Weighted Anderson clusters for the spin-½ Heisenberg bond-alternating chain with four-spin exchange

Each cell n ∈ ℤ has spins aₙ and bₙ of length ½ (ħ = 1), and

H = Σₙ [aₙ·bₙ + 2 bₙ·aₙ₊₁ − (aₙ·bₙ)(aₙ₊₁·bₙ₊₁) − (bₙ·aₙ₊₁)(bₙ₊₁·aₙ₊₂)].

Bound the ground-state energy per cell, e, by sharing each coupling among its copies in a finite cluster, equally and then optimally.

Gaps come from the printed, rounded bounds.

If the translates of K add up to H, then e is at least K's lowest level. All bounds are verified and rounded outwards. On the consecutive sites a₁, b₁, a₂, b₂, a₃ (written a₁…a₃), equal shares give

K = (1/2) (a₁·b₁ + a₂·b₂) + b₁·a₂ + b₂·a₃ − (a₁·b₁)(a₂·b₂) − (b₁·a₂)(b₂·a₃).

The sectors of K begin at −2.181 for total spin ½ (5 multiplets), −0.305 for 3/2 (4) and 0.625 for 5/2 (1). So e ≥ −2.181.

The lowest multiplet has ⟨a₁·b₁⟩ = −0.229 and ⟨a₂·b₂⟩ = −0.182; ⟨b₁·a₂⟩ = −0.668 and ⟨b₂·a₃⟩ = −0.686. To first order, moving part of a positive coupling to a copy with a higher mean raises the level. Optimizing and rounding gives

K = 0.4 a₁·b₁ + 0.6 a₂·b₂ + 1.2 b₁·a₂ + 0.8 b₂·a₃ − (a₁·b₁)(a₂·b₂) − (b₁·a₂)(b₂·a₃).

The sectors of K begin at −2.177 for total spin ½, −0.485 for 3/2 and 0.625 for 5/2. So e ≥ −2.177.

Matrix-product states of bond dimension χ give e ≤ −2.075 (χ = 2), −2.1123 (χ = 4), −2.11321 (χ = 8) and −2.11322 (χ = 16 to 48). For 12 of the 20 clusters tried, picked by their results, the table has the lower bound with equal shares, that level's total spin, and the bound with optimized shares. A gap is the distance to −2.11322 as a fraction of |e| ≈ 2.11322.

cluster | spins | states | equal shares | total spin | gap | optimized | gap | time
a₁…a₃ | 5 | 32 | −2.181 | ½ | 3.2% | −2.177 | 3.0% | 0.01 s
b₁…a₄ | 6 | 64 | −2.182 | 0 | 3.3% | −2.177 | 3.0% | 0.02 s
a₁…a₄ | 7 | 128 | −2.149 | ½ | 1.7% | −2.131 | 0.84% | 0.05 s
b₁…a₅ | 8 | 256 | −2.150 | 0 | 1.7% | −2.131 | 0.84% | 0.1 s
a₁…a₅ | 9 | 512 | −2.139 | ½ | 1.2% | −2.1192 | 0.28% | 0.2 s
a₁…b₅ | 10 | 1024 | −2.130 | 0 | 0.79% | −2.1184 | 0.25% | 0.4 s
a₁…a₆ | 11 | 2048 | −2.133 | ½ | 0.94% | −2.1154 | 0.10% | 1 s
b₁…b₆ | 11 | 2048 | −2.133 | ½ | 0.94% | −2.1154 | 0.10% | 0.7 s
a₁…b₆ | 12 | 4096 | −2.125 | 0 | 0.56% | −2.1150 | 0.084% | 5 s
b₁…a₇ | 12 | 4096 | −2.132 | 0 | 0.89% | −2.1154 | 0.10% | 9 s
a₁…a₇ | 13 | 8192 | −2.130 | ½ | 0.79% | −2.11408 | 0.041% | 8 s
a₁…b₇ | 14 | 16384 | −2.1228 | 0 | 0.45% | −2.11383 | 0.029% | 11 s

So −2.11383 ≤ e ≤ −2.11322. The lower bound comes from the row a₁…b₇, by a separate certificate that is not printed. Optimized, a₁…a₅ already beats the −2.1228 of 14 spins with equal shares. On b₁…b₆ optimizing gains 0.0176. With the rest kept equal, reweighting aₙ·bₙ alone recovers 40% of the unrounded gain; bₙ·aₙ₊₁ alone, 57%; (aₙ·bₙ)(aₙ₊₁·bₙ₊₁) and (bₙ·aₙ₊₁)(bₙ₊₁·aₙ₊₂) alone, 73% (separate gains need not add up).

On a₁…b₇, the rounded shares below, listed from left to right, prove e ≥ −2.11404. This cluster's −2.11383 in the table above uses the shares before rounding. At the optimum, some state of the lowest level gives all copies of a term one mean. The means are uncertified.

term | copies' means at equal shares | new shares | common mean at the optimum | trial state
aₙ·bₙ | −0.18, −0.11, −0.08, −0.08, −0.08, −0.11, −0.18 | −0.01, 0.12, 0.22, 0.34, 0.22, 0.12, −0.01 | −0.100 | −0.097
bₙ·aₙ₊₁ | −0.70, −0.72, −0.73, −0.73, −0.72, −0.70 | 0.06, 0.36, 0.61, 0.56, 0.36, 0.05 | −0.724 | −0.725
(aₙ·bₙ)(aₙ₊₁·bₙ₊₁) | 0.06, 0.03, 0.03, 0.03, 0.03, 0.06 | −0.1, −0.17, −0.23, −0.24, −0.16, −0.1 | 0.031 | 0.028
(bₙ·aₙ₊₁)(bₙ₊₁·aₙ₊₂) | 0.52, 0.54, 0.54, 0.54, 0.52 | 0.04, −0.39, −0.28, −0.4, 0.03 | 0.536 | 0.537

Periodic rings have the uncertified energies per cell −2.1148 for 6 cells (below [−2.11383, −2.11322]), −2.113766 for 7 (inside) and −2.1134 for 8 (inside).

With coupling J on (aₙ·bₙ)(aₙ₊₁·bₙ₊₁) and (bₙ·aₙ₊₁)(bₙ₊₁·aₙ₊₂), the cluster a₁…a₃ has these rounded best shares. The upper bounds use χ ≤ 16.

J | equal-share bound | shares of aₙ·bₙ | bₙ·aₙ₊₁ | e ≥ | e ≤
−0.25 | −1.730 | 0.5, 0.5 | 1.5, 0.5 | −1.716 | −1.692
−0.5 | −1.877 | 0.4, 0.6 | 1.4, 0.6 | −1.867 | −1.831
−1.5 | −2.496 | 0.4, 0.6 | 1, 1 | −2.494 | −2.397
−2 | −2.817 | 0.3, 0.7 | 0.8, 1.2 | −2.816 | −2.682